A trapped particle with a non-parabolic dispersion

(a) A particle on the line has the energy K + x², with ħ = 1 and K = p⁶/2 − 2p³ + p/4, where p is its momentum. Enclose its lowest level, written E₀.
(b) As in (a), with K = p⁶/2 − 2p³ + p/2.

Bounds are rounded outwards (lower ones down, upper ones up). Gaps and percentages come from the rounded numbers as printed.

(a) In momentum space the trap acts as the kinetic energy and K as the potential. Renaming p as x gives H = −d²/dx² + V. Here V = x⁶/2 − 2x³ + x/4.

For real W(x), integrating ‖ψ′ + Wψ‖² by parts gives H = A†A + U, with A = d/dx + W and U = V + W′ − W². As A†A ≥ 0, E₀ ≥ inf U, and a number lies under U if the difference can be written with no negative term.

With W = ax³, U = (1/2 − a²)x⁶ − 2x³ + 3ax² + x/4, and inf U is largest near a = 0.488. For W = 2x³/5,
  W′ = 6x²/5 and W² = 4x⁶/25
  U = 17x⁶/50 − 2x³ + 6x²/5 + x/4
  U + 85/192 = 17x⁶/50 − 2x³ + 6x²/5 + x/4 + 85/192 = (x − 5/4)²[(17/50)x²(x + 5/4)² + (15/32)(x + 7/10)² + 19x²/32] + (309/2560)(x − 5/6)² ≥ 0
so E₀ ≥ −85/192 > −0.45.

With W = bx³ + ax², U = (1/2 − b²)x⁶ − 2abx⁵ − a²x⁴ − 2x³ + 3bx² + (2a + 1/4)x, and inf U is largest near a = −0.258 and b = 0.669. For W = 2x³/3 − 5x²/24,
  W′ = 2x² − 5x/12 and W² = 4x⁶/9 − 5x⁵/18 + 25x⁴/576
  U = x⁶/18 + 5x⁵/18 − 25x⁴/576 − 2x³ + 2x² − x/6
  U + 1/10 = (5/72)(x − 6/5)² + x²(x − 4/3)²[(1/18)(x + 23/6)² + 197/5184] + (361/2592)x²(x − 98/57)² ≥ 0
so E₀ ≥ −1/10 = −0.1.

Upper bound. The mean energy of any trial state is at least E₀. Take ψ = φ = e^(−(x − 1/2)²), so that ψ′/φ = 1 − 2x. Averaging over the normalized φ², x is Gaussian with mean 1/2 and variance 1/4, so ⟨x⟩ = 1/2, ⟨x²⟩ = 1/2, ⟨x³⟩ = 1/2 and ⟨x⁶⟩ = 19/16. Then
  kinetic = ⟨4x² − 4x + 1⟩ = 2 − 2 + 1 = 1
  potential = ⟨x⁶/2 − 2x³ + x/4⟩ = 19/32 − 1 + 1/8 = −9/32
and E₀ ≤ 1 − 9/32 = 23/32 < 0.72.

So −0.10 ≤ E₀ ≤ 0.72, a gap of 38% of the zero-point energy (2.15). Numerically (uncertified) E₀ ≈ 0.459. On the same scale the lower bounds −0.45 and −0.10 miss it by 42% and 26%, and the upper by 12%.

(b) Here V = x⁶/2 − 2x³ + x/2.

With W = ax³, U = (1/2 − a²)x⁶ − 2x³ + 3ax² + x/2, and inf U is largest near a = 0.535. For W = x³/2,
  W′ = 3x²/2 and W² = x⁶/4
  U = x⁶/4 − 2x³ + 3x²/2 + x/2
  U + 1/12 = x⁶/4 − 2x³ + 3x²/2 + x/2 + 1/12 = (x − 4/3)²[(1/4)x²(x + 4/3)² + (8/9)(x + 5/24)² + 49/10152] + (125/1692)(x − 13/45)² ≥ 0
so E₀ ≥ −1/12 > −0.09.

Upper bound. Take ψ = φ = e^(−(x − 1/2)²), so that ψ′/φ = 1 − 2x. Averaging over the normalized φ², x is Gaussian with mean 1/2 and variance 1/4, so ⟨x⟩ = 1/2, ⟨x²⟩ = 1/2, ⟨x³⟩ = 1/2 and ⟨x⁶⟩ = 19/16. Then
  kinetic = ⟨4x² − 4x + 1⟩ = 2 − 2 + 1 = 1
  potential = ⟨x⁶/2 − 2x³ + x/2⟩ = 19/32 − 1 + 1/4 = −5/32
and E₀ ≤ 1 − 5/32 = 27/32 < 0.85.

So −0.09 ≤ E₀ ≤ 0.85, a gap of 48% of the zero-point energy (1.96). Numerically (uncertified) E₀ ≈ 0.586. On the same scale the lower bound misses it by 34%, and the upper by 13%.